The terms of spin 1 of g¹⁴ with a reversed quadrupole force: a test of Hund's first rule by pair counting

14 electrons occupy the 18 states of one l = 4 shell, without spin–orbit coupling. With n_λ the number of pairs of orbital angular momentum λ,
H = 79 n₀ − 100 n₁ − 46 n₂ − 53 n₃ + 23 n₄ + 31 n₅ + 72 n₆ − 2 n₇ − 38 n₈,
scaled and rounded from Coulomb repulsion on a sphere's surface, with the monopole part dropped and the quadrupole part reversed. Bound E, the lowest of the 50 terms of spin 1, and compare it with the term that Hund's rules pick.

Bounds are rounded outwards (lower ones down, upper ones up), the certificate's collected terms down, and the distance to Hund's term down. Gaps and percentages come from the printed numbers.

Hund's term ⁵N occurs once and contains the determinant with m = 4, …, −4 up and m = 4, 3, 2, 1, 0 down. That has n₀ = 5/9, n₁ = 5, n₂ = 25/9, n₃ ≈ 12.17, n₄ = 5, n₅ ≈ 20.02, n₆ = 65/9, n₇ ≈ 28.81 and n₈ = 85/9, so, from the unrounded numbers, E(⁵N) ≈ −389.97. Likewise m = 4, 3, 2, 1, 0, −1, −2, −3 up and m = 4, 3, 2, 1, 0, −1 down is a ³R state with n₀ = 5/9, n₁ = 5, n₂ = 25/9, n₃ = 35/3, n₄ = 5, n₅ = 742/39, n₆ = 337/45, n₇ = 368/13 and n₈ = 503/45, so E ≤ −439.5.

Minimizing ⟨H⟩ over mean n_λ ≥ 0, under conditions that every state obeys, bounds E from below. Of the 91 pairs, spin 1 makes Y = n₁ + n₃ + n₅ + n₇ = S(S + 1)/2 + 3·14·12/8 = 64 triplets. So E ≥ −7642.0, at n₁ = 64 and n₂ = 27. The squares of the charge and spin multipoles of rank k ≤ 8 can't be negative: G_k = 14 + 2 Σ R_k n_λ ≥ 0 and G′_k = 42 + 2 (Σ_(λ odd) − 3 Σ_(λ even)) R_k n_λ ≥ 0, with the 6j symbol R_k = 9(−1)^λ{4 4 λ; 4 4 k}. The four holes form pairs too. In a channel of w = 2λ + 1 (singlet) or 3(2λ + 1) (triplet) states, reordering the operators counts h_λ = n_λ + w(1 − 2·14/18) ≥ 0 of them, so n₀ ≥ 5/9, n₁ ≥ 5, n₂ ≥ 25/9, n₃ ≥ 35/3, n₄ ≥ 5, n₅ ≥ 55/3, n₆ ≥ 65/9, n₇ ≥ 25 and n₈ ≥ 85/9. With v particles unpaired (the seniority), the quasi-spin Casimir gives n₀ = (14 − v)(6 − v)/36. The levels divide into 4 with v = 2 and 46 with v = 4, so n₀ ≤ 4/3.

Each step imposes the violated condition that raises the bound most. Only the closest runners-up are named, and bounds come from the unrounded minima.
1. G′₈ = 42 − (72930 n₀ + 19448 n₁ + 37128 n₂ + 6188 n₃ + 7140 n₄ + 680 n₅ + 408 n₆ + 17 n₇ + 3 n₈)/12155 is −143 there. Imposing G′₈ ≥ 0 gives E ≥ −4823.5, at n₁ ≈ 8.63, n₃ ≈ 55.37 and n₈ = 27. In its place, G₈ (which was −61) would give −5017.9, G₁ (which was −154) would give −5088.6 and n₇ ≥ 25 would give −5192.0.
2. G′₁ = 42 + (60 n₀ − 19 n₁ + 51 n₂ − 14 n₃ + 30 n₄ − 5 n₅ − 3 n₆ + 8 n₇ − 48 n₈)/10 is −182 there. Imposing G′₁ ≥ 0 gives E ≥ −2835.1, at n₃ ≈ 58.17, n₄ ≈ 21.07, n₇ ≈ 5.83 and n₈ ≈ 5.93. In its place, G₈ (which was −28) would give −3309.6, n₅ ≥ 55/3 would give −3641.5 and n₆ ≥ 65/9 would give −4018.7.
3. Imposing n₅ ≥ 55/3 gives E ≥ −1836.0, at n₁ ≈ 4.98, n₃ ≈ 40.68, n₄ ≈ 20.92, n₅ = 55/3 and n₈ ≈ 6.08. In its place, n₆ ≥ 65/9 would give −2405.6.
4. Imposing n₆ ≥ 65/9 gives E ≥ −1379.9, at n₁ ≈ 6.94, n₃ ≈ 38.73, n₄ ≈ 16.88, n₅ = 55/3, n₆ = 65/9 and n₈ ≈ 2.90. In its place, G₁ (which was −73) would give −1618.8.
5. G₁ = 14 − (20 n₀ + 19 n₁ + 17 n₂ + 14 n₃ + 10 n₄ + 5 n₅ − n₆ − 8 n₇ − 16 n₈)/10 is −74.1 there. Imposing G₁ ≥ 0 gives E ≥ −1156.0, at n₁ ≈ 6.17, n₂ = 761/99, n₃ ≈ 14.41, n₅ = 55/3, n₆ = 65/9, n₇ ≈ 25.09 and n₈ = 133/11. In its place, n₇ ≥ 25 would give −1176.1.
6. Imposing n₀ ≥ 5/9 gives E ≥ −1032.3, at n₀ = 5/9, n₁ ≈ 4.66, n₂ = 701/99, n₃ ≈ 16.27, n₅ = 55/3, n₆ = 65/9, n₇ ≈ 24.74 and n₈ ≈ 12.14. In its place, G′₅ (which was −12) would give −1084.9.
7. Imposing n₄ ≥ 5 gives E ≥ −1026.0, at n₀ = 5/9, n₁ ≈ 13.98, n₂ = 311/99, n₃ ≈ 4.83, n₄ = 5, n₅ = 55/3, n₆ = 65/9, n₇ ≈ 26.86 and n₈ ≈ 11.08. In its place, G₆ (which was −2.5) would give −1026.9.
8. G₈ = 14 + (24310 n₀ − 19448 n₁ + 12376 n₂ − 6188 n₃ + 2380 n₄ − 680 n₅ + 136 n₆ − 17 n₇ + n₈)/12155 is −6.52 there. Imposing G₈ ≥ 0 gives E ≥ −789.4, at n₀ = 5/9, n₁ ≈ 7.30, n₂ = 311/99, n₃ ≈ 13.03, n₄ = 5, n₅ = 55/3, n₆ = 65/9, n₇ ≈ 25.34 and n₈ ≈ 11.08. In its place, G₃ (which was −13) would give −817.6.
Now all 26 hold. For a certificate, subtract the conditions with rounded multipliers, collect terms, and give all 91 pairs the lowest coefficient:
H ≥ H − 0.29573 G′₁ − 54.227 h₅ − 130.03 h₆ − 14.51 G₁ − 93.449 h₀ − 89.314 h₄ − 36.297 G₈ − 46.005 (Y − 64)
≥ 4652.354 − 59.798 n₀ − 59.799 n₁ − 59.799 n₂ − 59.799 n₃ − 59.799 n₄ − 59.799 n₅ − 59.799 n₆ − 59.799 n₇ − 59.800 n₈
≥ 4652.354 − 91·59.800 ≥ −789.5. The unrounded certificate, which isn't printed, proves the stronger −789.4.

The best S = 1 vector in 62 determinants, with n_λ ≈ 0.59, 6.22, 3.57, 13.31, 5.19, 18.44, 7.23, 26.02, 10.43, gives E ≤ −682.6. Its excess of 106.9 over −789.5 comes from the certificate's terms (multiplier times value in the unrounded state), led by 36.297·2.10 for G₈ (71%), 89.314·0.189 for h₄ (16%), 54.227·0.111 for h₅ (6%), 93.449·0.0301 for h₀ (3%) and 0.29573·8.20 for G′₁ (2%). The linear program (6 ms) leaves a gap of 37% of 292.6, that vector's distance to ⁵N. For O cubic in the fermion operators, O†O + OO† ≥ 0 has no three-body part. These T1 and T2 conditions (0.1 s) raise the bound to −763.3 (gap 28%).
So −373.4 ≤ E − E(⁵N) ≤ −292.6, with the lower bound from the run with T1 and T2, whose own certificate isn't printed. The trial state proves that ⁵N isn't the ground term.

Lower and upper bounds on the lowest term of each spin, measured from ⁵N:
S | how many | linear program | + T1, T2 | at most
2 | 12 | −296.3 | −259.2 | −224.6
1 | 50 | −399.5 | −373.4 | −292.6
0 | 42 | −439.4 | −404.5 | −383.9
The ground state has S = 0, and a change of spin costs at least 10.5.